A moment bootstrap for the ionic t–V model on the chain of linked triangles at n = 1/2

Spinless fermions move on an infinite one-dimensional lattice with sites A, B and C in each cell. Each cell's bonds, with the far end's cell offset in brackets, are of three types:
  α (in triangles): A–B, B–C, with t = 1, V = 2
  β (in triangles): A–C, with t = 1, V = 2
  γ (links): C–A(1), with t = 0.5, V = 1
Coordination numbers are 3 for A and C, and 2 for B.

  H = Σ_bonds [−t T_ij + V q_i q_j] + Σ_sites ε q_i,

with T_ij = c†_i c_j + h.c. and q_i = n_i − ½. Here ε = 0.5 on A and C; ε = −0.5 on B. There are n = 1/2 fermions per site, or 3/2 per cell, and e is the ground-state energy per site. Which families of operators raise the lower bound on e most?

Bounds on e are rounded outwards (lower ones down, upper ones up), and a tiny safety margin can shift even round values. Gaps and percentages come from the rounded bounds.

For any operators O_a, the matrix ⟨O_a† O_b⟩ is positive semidefinite. The expectation values (moments) of a ground state averaged over the symmetries of H obey this. So the least energy of all symmetric moments that do, and that have the given density, is a lower bound, which a sum of squares certifies. Sites are named by position, so B1 is site B of cell 1. The equations of motion
  [c(A1), H] = −0.5 c(C0) + 0.5 c(A1) − [c(B1) + c(C1)] + q(C0) c(A1) + 2 [q(B1) + q(C1)] c(A1),
  [c(B0), H] = −[c(A0) + c(C0)] − 0.5 c(B0) + 2 [q(A0) + q(C0)] c(B0)
suggest which O to try.

Positive density matrices on single bonds, kept throughout, give e ≥ −1.75001. At that optimum the amplitudes g = ⟨c†_i c_j⟩ around site A have Σg² = 3 × 0.500² ≈ 0.750, above Pauli's limit ⟨n⟩(1 − ⟨n⟩) = 0.500 × 0.500 ≈ 0.250. Operators are taken from windows: those of radius 0 to 8, counted in bonds, around the sites A0 B0 C0 A1 hold 4, 7, 10, 13, …, 25 and 28 sites. Taking as O every c_i and c†_i in the largest window gives −1.15630. With windows of radius 0, 1, 2, 3, 5 and 8 this bound is −1.18720, −1.15701, −1.15652, −1.15641, −1.15634 and −1.15630.

Upper bounds come from trial states. Uncorrelated sites, filled at random so as to minimize just the on-site terms, have energy −13/48. A Hartree–Fock state in a doubled cell (densities that differ by up to 0.21 on equivalent sites) gives e ≤ −0.77934. Matrix-product states of bond dimension 16 and 40 give e ≤ −0.78275 and −0.78276. A gap is the distance from a lower bound to −0.78276, relative to the energy −13/48 + 0.78276 ≈ 0.51193 gained over the uncorrelated sites.

Each round now tries every remaining family and keeps the best. One-site operators fill the window of radius 7, and the others that of radius 6, which has 28 bonds. Here a pair i, j is a bond; a triple i, j, k is any three connected sites; l is two bonds from i. Adjoints are included. The 6-site ρ is the density matrix of the sites A0 B0 C0 A1 B1 C1. A ground state also has ⟨[H, O]⟩ = 0, which is tried for number-conserving O of low degree whose equation needs no new moments. Trials above a size limit were skipped. Each entry is the rise of the rounded lower bound, in percent of the distance 0.37354 from −1.15630 to the upper bound, and 0 stands for anything under 0.05.
family | new moments at first | round 1 | round 2 | round 3
{n_i, c†_i c_j} | 254 | 83.0 | 0 | 0
c_i c_j | 65 | 85.4 | 0.1 | 0
q_i c_j | 403 | 98.2 | kept | kept
c†_i c_j c_k | 1015 | 0 | not tried | not tried
c_i c_j c_k | 115 | 89.2 | 0.2 | 0
c†_i c_l | 120 | 0 | 0 | 0
c_i c_l | 63 | 0 | 0 | 0
q_i c_l | 387 | 4.3 | 0.6 | 0.2
6-site ρ | 250 | 97.7 | 0.9 | kept
⟨[H, O]⟩ = 0 | 0 | no equations | 0.2 | 0.1
Most of what 6-site ρ offered in round 1 is also supplied by q_i c_j. Most of what c_i c_j c_k offered in round 1 is also supplied by q_i c_j.

In the ladder each row adds to those above it. The last columns are some uncertified means at one optimum. Sums and limits use their unrounded values.
added | moments | largest matrix | seconds for this solve alone | lower bound | gap | T_ij on α | q_i q_j on α | T_ij on β | q_i q_j on β | T_ij on γ | Σg² | Pauli's limit
bonds only | 8 | 2 | <0.1 | −1.75001 | 189% | 1.000 | −0.250 | 1.000 | −0.250 | 1.000 | 0.750 | 0.250
c_i | 58 | 28 | <0.1 | −1.15630 | 73% | 0.578 | −0.250 | 0.299 | −0.250 | 0.527 | 0.175 | 0.250
q_i c_j | 461 | 84 | 0.5 | −0.78967 | 1.3% | 0.379 | −0.074 | 0.641 | −0.104 | 0.347 | 0.169 | 0.235
6-site ρ | 659 | 84 | 0.8 | −0.78618 | 0.67% | 0.373 | −0.074 | 0.652 | −0.101 | 0.346 | 0.171 | 0.234
q_i c_l | 1370 | 136 | 4 | −0.78547 | 0.53% | 0.377 | −0.075 | 0.645 | −0.099 | 0.348 | 0.170 | 0.234

From the bound −0.78547 after round 3, leaving out c_i costs 0.00957; q_i c_j costs 0.00393; 6-site ρ costs 0.00197; q_i c_l costs 0.00071.

Result: −0.78547 ≤ e ≤ −0.78276, a gap of 0.53%.